First stop band of a dielectric stack of four layers

An infinite stack of period 1 has thicknesses d = 0.3, 0.2, 0.1 and 0.4 and permittivities ε = 5, 2, 1 and 16. Let ν be the period over the vacuum wavelength, and λ = (2πν)². At normal incidence −(p u′)′ = λ w u, with p = 1 and w = ε. Bound the edges ν₁ and ν₂ of the first gap.

Bounds are rounded outwards (lower ones down, upper ones up). Percentages come from the printed numbers, and those after “at least” are rounded down.

The edges are the two lowest antiperiodic eigenvalues λⱼ = 1/xⱼ, and by Hadamard's theorem the period's transfer matrix has (2 + tr T)/4 = Π(1 − λxⱼ). A layer with r = d/p, m = wd and φ² = λrm multiplies (u, pu′) by [[cos φ, r sin φ/φ], [−λm sin φ/φ, cos φ]]. The running product T is a power series with exact rational coefficients, shown here cut short and rounded:

through layer | r | m | T₁₁ | T₁₂ | T₂₁ | T₂₂
1 | 0.3 | 1.5 | 1 − 0.225λ + 0.0084375λ² | 0.3 − 0.0225λ | −1.5λ + 0.1125λ² | 1 − 0.225λ + 0.0084375λ²
2 | 0.2 | 0.4 | 1 − 0.565λ + 0.044204λ² | 0.5 − 0.082167λ | −1.9λ + 0.26783λ² | 1 − 0.385λ + 0.028304λ²
3 | 0.1 | 0.1 | 1 − 0.76λ + 0.074133λ² | 0.6 − 0.12333λ | −2λ + 0.334λ² | 1 − 0.44λ + 0.038533λ²
4 | 0.4 | 6.4 | 1 − 2.84λ + 1.7949λ² | 1 − 1.238λ | −8.4λ + 10.489λ² | 1 − 5.56λ + 3.3025λ²

The full, unrounded product has
(2 + tr T)/4 ≈ 1 − 2.1 λ + 1.27437 λ² − 0.305610 λ³ + 0.0390017 λ⁴ − 0.00308412 λ⁵ + …

The xⱼ are the Green's operator's eigenvalues, all positive, and Newton's identities give its traces sₙ = Σ xⱼⁿ:
s₁ = Σr Σm/4 = 1×8.4/4 = 2.1
s₂ ≈ 2.1 s₁ − 1.27437 × 2 ≈ 1.86126
s₃ ≈ 2.1 s₂ − 1.27437 s₁ + 0.305610 × 3 ≈ 2.14930
s₄ ≈ 2.1 s₃ − 1.27437 s₂ + 0.305610 s₁ − 0.0390017 × 4 ≈ 2.62737
s₅ ≈ 2.1 s₄ − 1.27437 s₃ + 0.305610 s₂ − 0.0390017 s₁ + 0.00308412 × 5 ≈ 3.28081

Since x₁ ≤ s₁, ν₁ ≥ 0.109 (Lyapunov, Krein). The ratio sₙ/sₙ₋₁ bounds x₁ from below, being a weighted mean of the xⱼ. Likewise the roots of (s₃ − xs₂)(s₅ − xs₄) = (s₄ − xs₃)² are Ritz values, and bound x₁ and x₂ from below. From these s₂ to s₅, x² − 1.6970x + 0.54805 ≈ 0, so x₁ ≥ 1.2631 and x₂ ≥ 0.433. Each leaves less of s₅ for the other: x₁⁵ + x₂⁵ ≤ s₅, with x₂ ≤ x₁, gives x₁ ≤ 1.2671 and x₂ ≤ 0.581. The exact traces confirm all four. Without rounding, in terms of ν = 1/(2π√x), and ending at other traces, against a true gap of about 0.08550 (uncertified, from the roots of 2 + tr T):

last trace | ν₁ | ν₂ | share of the gap proved
1 | ≥ 0.109 | ≥ 0.155 | none
2 | [0.136, 0.170] | ≥ 0.162 | none
3 | [0.1400, 0.1482] | ≥ 0.172 | 27.8%
4 | [0.1410, 0.1431] | [0.186, 0.349] | 50.2%
5 | [0.14139, 0.14161] | [0.209, 0.242] | 78.8%
6 | [0.141445, 0.141462] | [0.2223, 0.2294] | 94.5%
7 | [0.1414499, 0.1414511] | [0.2260, 0.2274] | 98.9%
8 | [0.1414502, 0.1414504] | [0.22678, 0.22703] | 99.8%
9 | [0.1414502, 0.1414503] | [0.226920, 0.226968] | 99.96%

Nine traces take 16 ms and forbid 0.1414503 < ν < 0.226920, a band 46% as wide as its central frequency. By their upper bounds, the two edges supply at least 60% and 23% of s₁, and 94% and 5.5% of s₃. The travel time is Σ√(rm) ≈ 0.671 + 0.283 + 0.100 + 1.60, so Bragg's condition gives ν ≈ 0.188, inside the gap.